Raising a lower bound with batches of operators: 9 electrons in 7 orbitals of CH₃S···H···H with H1 2.03 Å from S and 0.82 Å from H7

The reacting complex CH₃S···H···H, with H1 2.03 Å from S and 0.82 Å from H7, in a straight line. Its heavy atoms lie in the xy plane. Bond lengths in Å: S–C 1.82. We keep 9 electrons in 7 localized ROHF/cc-pVDZ orbitals of the doublet, and freeze the other 18. Filled in the mean field: 1 = σ(H1–H7), 2 = σ(S–C), 3 = s(S), 4 = pz(S). Half filled: 5 = p(S). Empty: 6 = σ*(S–C), 7 = σ*(H1–H7).

Let a_p and b_p remove an up and a down electron from orbital p, and E_pq = a_p†a_q + b_p†b_q. Then H = Σ h_pq E_pq + ½ Σ (pq|rs) (E_pq E_rs − δ_qr E_ps) is defined by these rounded integrals, with h_pq = h_qp and (pq|rs) = (qp|rs) = (rs|pq). Any others are set to zero. That can drop small repulsion integrals, apart from their mean field, which we add to h. With that and the rounding, this H is only a model of the active space. Energies are in millihartree.
h11 = −2729, h22 = −3527, h33 = −3724, h44 = −3256, h55 = −3249, h66 = −2730, h77 = −2106, h12 = −15, h13 = −89, h15 = −209, h17 = −248, h23 = −250, h25 = −24, h26 = −362, h27 = 13, h35 = −95, h36 = −97, h37 = 106, h56 = −14, h57 = 176, h67 = −4
(11|11) = 619, (11|22) = 201, (11|33) = 227, (11|44) = 214, (11|55) = 256, (11|66) = 195, (11|77) = 600, (22|22) = 606, (22|33) = 364, (22|44) = 389, (22|55) = 380, (22|66) = 519, (22|77) = 210, (33|33) = 554, (33|44) = 466, (33|55) = 457, (33|66) = 371, (33|77) = 242, (44|44) = 469, (44|55) = 409, (44|66) = 367, (44|77) = 225, (55|55) = 450, (55|66) = 361, (55|77) = 268, (66|66) = 500, (66|77) = 204, (77|77) = 622
(13|13) = 4, (15|15) = 26, (17|17) = 153, (23|23) = 22, (24|24) = 24, (25|25) = 21, (26|26) = 127, (34|34) = 94, (35|35) = 92, (36|36) = 46, (37|37) = 8, (45|45) = 25, (46|46) = 18, (56|56) = 18, (57|57) = 26
(11|13) = −6, (11|15) = −60, (11|17) = 27, (11|25) = 11, (11|26) = 19, (11|27) = −4, (11|35) = 51, (11|37) = 14, (11|56) = 7, (11|57) = 57, (22|13) = 6, (22|15) = 36, (22|17) = 26, (22|23) = 42, (22|26) = −30, (22|27) = −5, (22|36) = 66, (22|37) = −15, (22|57) = −42, (22|67) = −4, (33|13) = 9, (33|15) = 47, (33|17) = 34, (33|23) = −10, (33|26) = 94, (33|36) = −33, (33|37) = −31, (33|57) = −54, (33|67) = 5, (44|13) = 7, (44|15) = 40, (44|17) = 30, (44|23) = 20, (44|26) = 75, (44|36) = 13, (44|37) = −24, (44|57) = −46, (55|13) = 9, (55|15) = 41, (55|17) = 32, (55|23) = 18, (55|26) = 72, (55|36) = 13, (55|37) = −17, (55|57) = −45, (66|13) = 6, (66|15) = 33, (66|17) = 25, (66|23) = 19, (66|26) = −48, (66|36) = 41, (66|37) = −16, (66|57) = −39, (77|15) = −52, (77|17) = 28, (77|25) = 11, (77|26) = 23, (77|27) = −4, (77|35) = 52, (77|37) = 13, (77|56) = 7, (77|57) = 58
(13|15) = 7, (13|17) = 12, (13|35) = 15, (14|45) = 4, (15|17) = 29, (15|26) = 10, (15|37) = −7, (15|57) = −20, (17|25) = 4, (17|26) = 5, (17|35) = 14, (17|37) = −6, (17|57) = −23, (23|26) = 14, (23|36) = 29, (23|57) = −4, (24|34) = 22, (24|46) = 19, (25|27) = −5, (25|35) = 20, (25|37) = −4, (25|56) = 18, (25|67) = −4, (26|36) = −11, (26|37) = −8, (26|57) = −13, (27|35) = −5, (27|56) = −4, (34|46) = 18, (34|47) = −8, (35|37) = −15, (35|56) = 18, (35|57) = 8, (35|67) = −5, (36|37) = 4, (36|57) = −4, (36|67) = −4, (37|57) = 8, (45|47) = −5, (56|67) = −4

E₀ is the lowest energy of this finite-basis H for 9 electrons with total spin 1/2. ⟨H⟩ is linear in the moments γ_pq = ⟨E_pq⟩ and Γ(pq|rs) = ⟨E_pq E_rs⟩ − δ_qr γ_ps, the spin-free one- and two-electron reduced density matrices (RDMs). As H is real, we can take the state to be real, with γ_pq = γ_qp and Γ(pq|rs) = Γ(rs|pq) = Γ(qp|sr). Minimizing ⟨H⟩ over all values of the moments that meet a chosen set of necessary conditions is a semidefinite program, and gives a lower bound (the variational 2-RDM method, or bootstrap).

Our operators are the excitations E_pq, the triplet excitations M_pq = √6 b_p†a_q, the singlet pairs S_pq = b_q a_p + b_p a_q, the triplet pairs T_pq = √6 a_q a_p, the hole pairs S† and T†, and c_p = √2 a_p and c†. The square roots only clear fractions. Averaging a state over all directions of its spin leaves γ and Γ unchanged, so we always do so, for trial states too. Then γ and Γ determine the averages of our operators' products.

The N-representability conditions that we impose are:
- Sum rules, two for the number of electrons and one for the total spin: Σ γ_pp = 9, Σ_r Γ(pq|rr) = 8γ_pq and Σ Γ(pq|qp) = −24.
- Box bounds: 0 ≤ γ_pp ≤ 2, 0 ≤ Γ(pp|qq) ≤ 4, and any other γ is within ±1 and Γ within ±2.
- ⟨A†A⟩ ≥ 0 for each single operator A above.
- The square O†O has ⟨O†O⟩ ≥ 0 for every real combination O of the operators in a chosen basis, so that their moment matrix ⟨A†B⟩ is positive semidefinite. It has a block for each type of operator, and the constant 1 counts as type E. Complete blocks give the P (S, T), Q (S†, T†) and G (E, M) conditions.

This H is small enough to diagonalize, so we do that first. To make a trial state, we take the main kets of the exact lowest state, and optimize and round their amplitudes. This trial state, which we don't normalize, gives an upper bound. In its kets, pq creates the singlet pair a_p†b_q† + a_q†b_p†, pp creates a_p†b_p†, and a lone p creates a_p†.
ψ = 200|11 22 33 44 5⟩ − 22|22 33 44 77 5⟩ − 20|11 33 44 66 5⟩ + 7|15 22 33 44 7⟩ + 6|11 33 44 56 2⟩ + 6|22 33 44 55 7⟩ − 5|11 22 44 66 5⟩ − 5|11 23 44 66 5⟩ − 4|22 33 44 77 1⟩ − 3|11 22 33 66 5⟩ − 3|11 22 35 44 6⟩ + 3|17 22 33 44 5⟩ − 2|11 22 44 55 7⟩ + 2|11 26 33 44 5⟩ + 2|17 22 44 55 3⟩ + 2|33 44 66 77 5⟩ + |11 26 33 44 7⟩ + |11 26 37 44 5⟩ − |13 22 44 77 5⟩ − |22 37 44 55 1⟩ + |26 33 44 55 1⟩
Its energy is U ≈ −17513.021, and its correlation energy, counted from its first ket, is 36. The orbitals hold 1.97, 1.98, 2.00, 2.00, 1.00, 0.03 and 0.03 electrons, each rounded separately. By the gap we mean U minus the lower bound, and by a gain or loss a rise or fall of the lower bound. We also solve with complete blocks beforehand, and use that bound and E₀ to judge our progress and decide when to stop.

We start with these operators in the basis:
Complete blocks: E, M
The bound is then −17550.7.

For a large molecule, one solve for each operator is too slow, so here we add batches of up to 7. A candidate is an operator or small group that would give its block a negative eigenvalue at the minimizer, and its square is that of the lowest eigenvector. In each round we shortlist up to 80 candidates, by cheap estimates that use ψ. Choices are made before rounding, and ties or very near ties are broken arbitrarily. Gains, losses and computed bounds follow from the rounded gaps, so a very small gain or loss shows as zero. Moments, matrix entries, weights and other diagnostics are each rounded from unrounded values, so they can disagree in the last digits, or show as zero when small. Numbers are computed in floating point unless they are called proved. Proved bounds are rounded outwards, and the windows between them come from the printed numbers, as do percentages. By the minimizer we mean the optimal moments, taken near their analytic centre if they aren't unique.

If a square averages to −v at the minimizer, forcing it up to zero should raise the bound by about kv²/2, where k is its stiffness. A new operator often gains more than that, since it allows other squares too. One extra solve gives the stiffness of every square: 1/k = gᵀ(∇²Φ)⁻¹g, where g is the gradient of that average with respect to the independent moments, and Φ = −μ Σ log det is the interior-point solver's barrier, summed over the blocks and scalar inequalities, at the central path's point with μ = gap/200.

Candidates can overlap, if they push the minimizer the same way. With C_ij = g_iᵀ(∇²Φ)⁻¹g_j, the overlap of two is C_ij/√(C_ii C_jj), and a batch's joint estimate is the maximum of w·v − wᵀCw/2 over weights w ≥ 0. We fill batches in several ways: by violation per operator, by estimate per operator, by whatever adds most to the joint estimate per operator, and by estimate within each of the two most promising blocks, if that gives a full batch that is new. To offset the factors √6, we divide the violations in blocks M, T and T† by 3 before comparing them. We then solve again for each batch and keep the best. The gains of single candidates and pairs are shown only for comparison, and the pairs are mostly those with the lowest and highest overlaps.

The dual solution is a certificate: it writes ⟨H⟩ as the bound plus nonnegative terms, such as weighted squares. A term's slack is its value in ψ, so the slacks add up to the gap and show where the bound, or ψ, falls short. In a tight certificate, an operator's square can therefore have a large weight only if the operator nearly annihilates ψ. A certificate's split into squares isn't unique, so squares that we quote in different places can come from different splits.

Round 1. The gap is 37.7.
Terms with most slack, taking at most one from each block: the square of E45 + 0.7 E54 − 0.33 E47 + 0.32 E14 + … with weight 16 has 8; the square of M35 + 0.65 M56 + 0.37 M25 + 0.37 M57 + … with weight 21 has 4.4.
The off-diagonal moments that lower the minimizer's energy most, relative to ψ, are Γ(35|53) = −1.29 (−1.00 in ψ; coefficient 92 in ⟨H⟩, counting every term with this moment), Γ(35|35) = −0.15 (0.00 in ψ; coefficient 92 in ⟨H⟩), γ15 = 0.031 (0.004 in ψ; coefficient −418 in ⟨H⟩) and Γ(45|45) = −0.44 (0.00 in ψ; coefficient 25 in ⟨H⟩).
The candidates in any of the batches:
add | lowest eigenvector of the enlarged matrix | eigenvalue −v | eigenvector's square in ψ | k | kv²/2 | gain
S22, S44, S55, S66 | S66 + 0.2 S55 + 0.2 S44 + 0.2 S22 | −0.065 | 0.11 | 190 | 0.4 | 0.7
S33†, S66† | S33† + 0.09 S66† | −0.025 | 0.020 | 1500 | 0.5 | 0.6
S44†, S55† | 0.7 S44† + 0.7 S55† | −0.88 | 0.001 | 160 | 62 | 9.0
T25†, T35† | 0.9 T35† + 0.5 T25† | −0.021 | 0.0031 | 520 | 0.1 | 0.2
Some pairs of them:
one | other | overlap | gain from both
S22, S44, S55, S66 | S44†, S55† | 0.06 | 9.3
S22, S44, S55, S66 | T25†, T35† | −0.01 | 0.9
S33†, S66† | S44†, S55† | −0.01 | 21.8
S44†, S55† | T25†, T35† | −0.18 | 9.6
The batches:
filled by | candidates | sum of estimates | joint estimate | gain
most violated | S44†, S55†; S22, S44, S55, S66 | 62.4 | 60 | 9.3
highest estimates | S44†, S55†; S33†, S66†; T25†, T35† | 62.6 | 64 | 22.4
best joint estimate | S44†, S55†; T25†, T35†; S33†, S66† | 62.6 | 64 | 22.4
We keep S33†, S44†, S55†, S66†, T25† and T35†. The new certificate has S66† in the square of S33† + 0.56 S44† + 0.26 S55† + 0.09 S66†, with weight 71, and its cross terms with S66† supply 26 of the coefficient 46 of Γ(36|36) in ⟨H⟩.

Round 2. The gap is 15.27.
Slack in each block or other part of the certificate, leaving out any that rounds to zero: single operators 0.3, E 6.9, M 6.9, S† 1.1, T† 0.1.
The candidates in any of the batches:
add | eigenvector | −v | in ψ | k | kv²/2 | gain
S11† | 0.7 S55† + 0.7 S11† − 0.07 S44† + 0.03 S66† + … | −0.26 | 0.027 | 64 | 2.2 | 1.56
S12† | 0.7 S12† − 0.7 S55† + 0.2 S44† − 0.05 S33† + … | −0.031 | 0.0010 | 49 | 0.02 | 0.03
S15† | 0.7 S44† + 0.7 S15† + 0.3 S55† + 0.09 S33† + … | −0.066 | 0.0060 | 72 | 0.16 | 0.33
S22† | 0.7 S22† + 0.6 S55† + 0.3 S44† + 0.2 S33† + … | −0.13 | 0.004 | 38 | 0.32 | 1.89
S23† | 0.7 S23† + 0.6 S55† + 0.4 S44† − 0.05 S33† + … | −0.069 | 0.0015 | 100 | 0.24 | 0.44
S26† | 0.7 S26† + 0.7 S33† − 0.3 S44† − 0.1 S55† + … | −0.010 | 0.0024 | 2100 | 0.11 | 0.23
S35† | 0.7 S35† − 0.7 S55† − 0.2 S44† − 0.04 S33† + … | −0.017 | 0.0019 | 110 | 0.02 | 0.06
S57† | 0.7 S33† + 0.7 S44† − 0.2 S57† − 0.1 S55† + … | −0.039 | 0.042 | 670 | 0.51 | 1.08
S77† | 0.7 S55† + 0.7 S33† + 0.05 S66† + 0.04 S77† + … | −0.0076 | 0.013 | 4300 | 0.12 | 0.28
Some pairs of them:
one | other | overlap | gain from both
S11† | S35† | 0.03 | 1.61
S11† | S57† | 0.10 | 2.46
S22† | S23† | −0.67 | 3.09
S22† | S26† | 0.09 | 2.11
The batches:
filled by | candidates | sum of estimates | joint estimate | gain
most violated | S11†; S22†; S23†; S15†; S57†; S12†; S35† | 3.47 | 4.6 | 6.49
highest estimates | S11†; S57†; S22†; S23†; S15†; S77†; S26† | 3.66 | 4.7 | 6.91
best joint estimate | S11†; S22†; S23†; S57†; S15†; S77†; S12† | 3.57 | 4.7 | 6.73
We keep S11†, S15†, S22†, S23†, S26†, S57† and S77†. To see why S11† and S77† go together, note that S11†|22 33 44 77 5⟩ = S77†|11 22 33 44 5⟩. These kets have amplitudes −22 and 200 in ψ, so they cancel in S11† + 0.11 S77†. Its square averages to 0.0037 in ψ, against 0.051 for S11† alone. The new certificate has S77† in the square of S55† + 0.55 S33† + 0.34 S11† + 0.07 S77† + …, with weight 21, and its cross terms with S77† supply 3.4 of the coefficient 8 of Γ(37|37) in ⟨H⟩.

Round 3. The gap is 8.36.
The candidates in any of the batches:
add | eigenvector | −v | in ψ | k | kv²/2 | gain
S11, S55, S77 | 0.9 S77 + 0.4 S55 + 0.1 S11 | −0.043 | 0.0028 | 93 | 0.09 | 0.19
S12† | 0.7 S55† − 0.7 S12† + 0.03 S22† + 0.03 S11† + … | −0.075 | 0.0031 | 32 | 0.09 | 0.10
S13† | 0.7 S55† + 0.7 S13† + 0.2 S11† + 0.1 S33† + … | −0.021 | 0.0041 | 75 | 0.02 | 0.08
S17† | 0.7 S17† + 0.7 S55† + 0.2 S44† + 0.2 S22† + … | −0.011 | 0.0051 | 990 | 0.06 | 0.08
S25† | 0.7 S25† + 0.6 S44† − 0.3 S55† − 0.2 S11† + … | −0.023 | 0.0090 | 25 | 0.01 | 0.04
S35† | 0.7 S35† − 0.5 S44† + 0.4 S11† − 0.08 S26† + … | −0.025 | 0.0056 | 66 | 0.02 | 0.36
S36† | 0.7 S44† + 0.6 S36† + 0.2 S26† − 0.1 S11† + … | −0.0042 | 0.0011 | 4200 | 0.04 | 0.09
S37† | 0.6 S44† − 0.6 S37† + 0.2 S26† + 0.2 S15† + … | −0.0062 | 0.0025 | 2000 | 0.04 | 0.11
S67† | 0.8 S33† − 0.4 S55† + 0.2 S11† + 0.03 S67† + … | −0.0018 | 0.0041 | 5300 | 0.01 | 0.04
Some pairs of them:
one | other | overlap | gain from both
S12† | S13† | 0.49 | 0.15
S13† | S17† | −0.08 | 0.16
S13† | S35† | 0.00 | 0.39
S25† | S35† | 0.75 | 0.54
The batches:
filled by | candidates | sum of estimates | joint estimate | gain
most violated | S12†; S35†; S25†; S13†; S11, S55, S77 | 0.23 | 0.19 | 0.90
highest estimates | S12†; S17†; S37†; S36†; S11, S55, S77 | 0.32 | 0.30 | 0.60
best joint estimate | S12†; S17†; S36†; S11, S55, S77; S37† | 0.32 | 0.30 | 0.60
block S† only | S12†; S17†; S37†; S36†; S35†; S13†; S67† | 0.28 | 0.24 | 0.90
We keep S11, S55, S77, S12†, S13†, S25† and S35†. Note that S77|22 33 44 77 5⟩ = S11|11 22 33 44 5⟩. These kets have amplitudes −22 and 200 in ψ, so they cancel in S77 + 0.11 S11. Its square averages to 0.0019 in ψ, against 0.049 for S77 alone. The new certificate has S11 in the square of S77 + 0.2 S55 + 0.12 S11, with weight 15.

Round 4. The gap is 7.46.
Slack by part: single operators 0.1, E 3.4, M 2.5, S† 1.4, T† 0.1.
The candidates in any of the batches:
add | eigenvector | −v | in ψ | k | kv²/2 | gain
S22, S66 | 0.8 S66 − 0.5 S77 + 0.2 S55 + 0.1 S22 + … | −0.024 | 0.0081 | 120 | 0.03 | 0.04
S14†, S45† | 0.7 S14† + 0.7 S45† | −0.021 | 0.0001 | 170 | 0.04 | 0.09
S17† | 0.7 S17† + 0.6 S55† + 0.2 S35† − 0.2 S22† + … | −0.014 | 0.0034 | 980 | 0.10 | 0.18
S24†, S34† | 0.7 S24† + 0.7 S34† | −0.0060 | 0 | 4000 | 0.07 | 0.10
S36† | 0.7 S36† − 0.5 S55† + 0.4 S44† − 0.2 S11† + … | −0.0041 | 0.0024 | 3600 | 0.03 | 0.11
S37† | 0.7 S37† − 0.6 S44† − 0.3 S35† − 0.3 S15† + … | −0.0077 | 0.0027 | 2200 | 0.07 | 0.20
S56† | 0.6 S35† + 0.6 S25† + 0.4 S11† + 0.09 S56† + … | −0.0067 | 0.0045 | 2200 | 0.05 | 0.21
S67† | 0.8 S33† − 0.3 S55† − 0.3 S25† + 0.04 S67† + … | −0.0023 | 0.0056 | 7100 | 0.02 | 0.07
T34†, T45† | 0.7 T34† + 0.7 T45† | −0.0073 | 0.00033 | 250 | 0.01 | 0.02
T36†, T37† | 0.7 T36† − 0.6 T35† + 0.4 T37† − 0.2 T25† | −0.0035 | 0.0026 | 2600 | 0.02 | 0.03
T56†, T67† | 0.9 T35† + 0.3 T25† + 0.024 T56† − 0.013 T67† | −0.0025 | 0.0029 | 23000 | 0.07 | 0.16
T57† | T35† + 0.3 T25† + 0.013 T57† | −0.00045 | 0.0017 | 39000 | <0.01 | 0.03
Some pairs of them:
one | other | overlap | gain from both
S14†, S45† | S17† | −0.27 | 0.32
S56† | T34†, T45† | 0.00 | 0.26
S67† | T36†, T37† | 0.20 | 0.09
T56†, T67† | T57† | 0.59 | 0.19
The batches:
filled by | candidates | sum of estimates | joint estimate | gain
most violated | S17†; S22, S66; S14†, S45†; S37†; S56† | 0.29 | 0.34 | 0.74
highest estimates | S17†; S37†; S56†; T56†, T67†; S24†, S34† | 0.36 | 0.38 | 0.87
best joint estimate | S17†; S37†; S56†; S14†, S45†; S24†, S34† | 0.33 | 0.38 | 0.90
block S† only | S17†; S37†; S56†; S24†, S34†; S36†; S67† | 0.34 | 0.36 | 1.02
block T† only | T56†, T67†; T36†, T37†; T57†; T34†, T45† | 0.10 | 0.09 | 0.26
We keep S17†, S24†, S34†, S36†, S37†, S56† and S67†.

Round 5. The gap is 6.44.
The candidates in any of the batches:
add | eigenvector | −v | in ψ | k | kv²/2 | gain
S15 | S77 + 0.2 S55 + 0.1 S11 − 0.06 S15 | −0.0031 | 0.0010 | 3600 | 0.02 | 0.05
S17 | 0.7 S17 − 0.7 S77 − 0.1 S55 − 0.08 S11 | −0.00017 | 0.0016 | 16000 | <0.01 | 0.00
S22, S66 | 0.9 S66 + 0.4 S55 − 0.2 S77 + 0.09 S22 + … | −0.033 | 0.010 | 75 | 0.04 | 0.07
S33 | S77 + 0.2 S55 + 0.1 S11 + 0.015 S33 | −0.00090 | 0.0031 | 5100 | <0.01 | 0.01
S35 | S77 + 0.2 S55 + 0.1 S11 + 0.03 S35 | −0.00072 | 0.0029 | 4800 | <0.01 | 0.01
S67 | 0.7 S77 − 0.6 S67 + 0.3 S55 + 0.08 S11 | −0.0053 | 0.0016 | 420 | 0.01 | 0.02
S14†, S45† | 0.7 S45† + 0.7 S14† + 0.1 S24† − 0.1 S34† | −0.026 | 0.0001 | 220 | 0.07 | 0.16
S27† | 0.5 S37† − 0.5 S25† + 0.4 S27† + 0.3 S36† + … | −0.0036 | 0.0043 | 8400 | 0.05 | 0.16
T56† | 0.9 T35† + 0.3 T25† + 0.02 T56† | −0.0011 | 0.0017 | 39000 | 0.02 | 0.06
Some pairs of them:
one | other | overlap | gain from both
S15 | S33 | 0.91 | 0.07
S33 | S35 | 0.92 | 0.02
S35 | S14†, S45† | −0.21 | 0.17
The batches:
filled by | candidates | sum of estimates | joint estimate | gain
most violated | S22, S66; S14†, S45†; S67; S27†; S15 | 0.19 | 0.22 | 0.47
highest estimates | S27†; S14†, S45†; T56†; S22, S66; S15 | 0.20 | 0.24 | 0.50
best joint estimate | S27†; S14†, S45†; S15; S22, S66; T56† | 0.20 | 0.24 | 0.50
block S only | S22, S66; S15; S67; S33; S35; S17 | 0.07 | 0.05 | 0.26
We keep S15, S22, S66, S14†, S27†, S45† and T56†. Note that S66|11 33 44 66 5⟩ = S22|11 22 33 44 5⟩. These kets have amplitudes −20 and 200 in ψ, so they cancel in S66 + 0.1 S22. Its square averages to 0.0084 in ψ, against 0.047 for S66 alone. The new certificate has S22 in the square of S66 − 0.35 S77 + 0.31 S55 + 0.11 S22 + …, with weight 4.1.

With 34 operators added, the bound is −17518.96 and the gap is 5.94. We stop here, because little is left to gain in this way.

To judge what completing one block would gain, we can add up kv²/2 over the negative eigenvectors that it would have at the last minimizer:
block | lowest eigenvalue | Σ kv²/2 | gain
S | −0.020 | 0.06 | 0.31
S† | −0.0025 | 0.01 | 0.05
T | −0.0038 | 0.01 | 0.03
T† | −0.0050 | 0.04 | 0.32
Completing every block, which gives all of P, Q and G, would leave a gap of 5.30. Adding the T1 and T2 conditions as well, ⟨O†O + OO†⟩ ≥ 0 for every cubic O, would leave 1.232.

The sum-of-squares certificate for the conditions that we chose, rounded to rational numbers and verified in exact arithmetic, proves E₀ ≥ −17518.97. These are some of its main squares:
weight | operator | slack
344 | E77 + 0.95 E11 + 0.32 E57 − 1.73 + … | 0.4
216 | E26 − 0.19 E36 + 0.11 E62 + 0.23 + … | 0.3
215 | E17 + 0.15 E35 − 0.12 E37 − 0.12 E31 + … | 0.2
128 | M17 + 0.12 M33 − 0.11 M71 − 0.09 M11 + … | 0.2
106 | M26 + 0.35 M66 + 0.3 M22 + 0.2 M36 + … | 0.4
101 | E22 + 0.92 E66 + 0.59 E32 − 2.65 + … | 0.4
The sum E11 + E77 counts the electrons in σ(H1–H7) and σ*(H1–H7) together, and that number fluctuates much less than its parts: its variance is 0.0016 in ψ, against 0.052 for E77 alone.

With the trial state, we have proved −17518.97 ≤ E₀ ≤ −17513.02, a window of 5.95, or 17% of ψ's correlation energy. Our earlier diagonalization gave E₀ ≈ −17513.73, so the lower bound is off by 5.24 and the upper by 0.71.